A strict-correlation bound on the ground state of three electrons hopping on 6 sites of a Lieb lattice

A finite lattice model has three spin-polarized electrons, at most one per site. The sites are A (0,0), B (2,0), C (0,1), D (1,1), E (2,1), F (0,2):

  A   B
  C D E
  F

The gate-screened pair energy 100(1/r − 1/√(r² + 16)) is rounded to w = 76, 47, 28, 23, 15 at squared distances r² = 1, 2, 4, 5, 8. With n_i counting the particles on site i, the Hamiltonian is Ĥ = T + W, where W is the total repulsion and T hops with amplitude −t = −3 along the bonds AC, BE, CD, CF, DE. E₀ is its lowest eigenvalue.

Bounds are rounded outwards (lower ones down, upper ones up). Gaps come from the printed numbers.

The pair energies are
   B  C  D  E  F
A 28 76 47 23 28
B    23 47 76 15
C       76 28 76
D          76 47
E             23

Upper bounds. Without hopping, the best configuration (list of occupied sites) is ABF, with repulsion 28 + 28 + 15 = 71, so E₀ ≤ 71. A trial vector from diagonalizing 20 states gives E₀ ≤ 68.7383, with ⟨n⟩ = A 1.00, B 0.71, C 0.01, D 0.0009, E 0.28, F 1.00. Gaps are relative to the 2.2617 that hopping gains.

Lower bounds. For any potential u, Ĥ = (T + Σ u_i n_i) + (W − Σ u_i n_i). The first part describes free fermions, and is at least the sum of its lowest filled levels, which are rounded down here. The second is classical, and is at least its minimum over the 20 configurations.
1. Take u = 0. The filled levels sum to −5.7064 − 3.5268 + 0.0000 = −9.2332. The classical minimum is 71, at ABF. So E₀ ≥ 61.7668 (gap 308%).
2. Take the mean field of the trial occupations, Σ_{j≠i} w_ij ⟨n_j⟩, rounded and shifted: u = (9, 19, 130, 103, 54, 0). The filled levels sum to −0.0698 + 8.9262 + 18.7439 = 27.6003. The classical minimum is 180 − 287 = −107, at CDE. So E₀ ≥ −79.3997 (gap 6550%).
3. Maximize over u, which is Kohn–Sham theory with the strictly correlated functional, and round: u = (9, 5, 52, 32, 8, 0). The filled levels sum to −0.1769 + 3.0564 + 8.7941 = 11.6736. The classical minimum is 71 − 14 = 57, at ABF (tied with AEF, BCD and BCF). So E₀ ≥ 68.6736 (gap 2.9%).

Before u is rounded, mixtures of the free ground states and of the classical minima share one density, A 0.99, B 0.70, C 0.01, D 0.003, E 0.30, F 1.00 (uncertified). The determinant of the filled levels is itself a trial state, with energy at most 68.9. The gap of 0.0647 has two sources: the trial vector lies 0.0237 above step 3's sum of levels and 0.0410 above its classical minimum. Four of the vector's likeliest configurations are
configuration | repulsion W | Σu | W − Σu above its minimum | probability
ABF | 28 + 28 + 15 = 71 | 14 | 0 | 0.709
AEF | 23 + 28 + 23 = 74 | 17 | 0 | 0.283
BCF | 23 + 15 + 76 = 114 | 57 | 0 | 0.0034
ABC | 28 + 76 + 23 = 127 | 66 | 4 | 0.0020

Changing the hopping, with u optimized anew and each gap relative to that hopping's gain:
t | E₀ ≥, with u = 0 | E₀ ≥, best u | E₀ ≤ | gap
2 | 64.8 | 69.8005 | 69.8231 | 1.9%
3 | 61.7 | 68.6736 | 68.7383 | 2.9%
5 | 55.6 | 65.924 | 66.129 | 4.2%
15 | 24.8 | 45.93 | 47.71 | 7.6%
50 | −82.9 | −51.93 | −46.00 | 5.1%
200 | −544.6 | −508.38 | −500.64 | 1.4%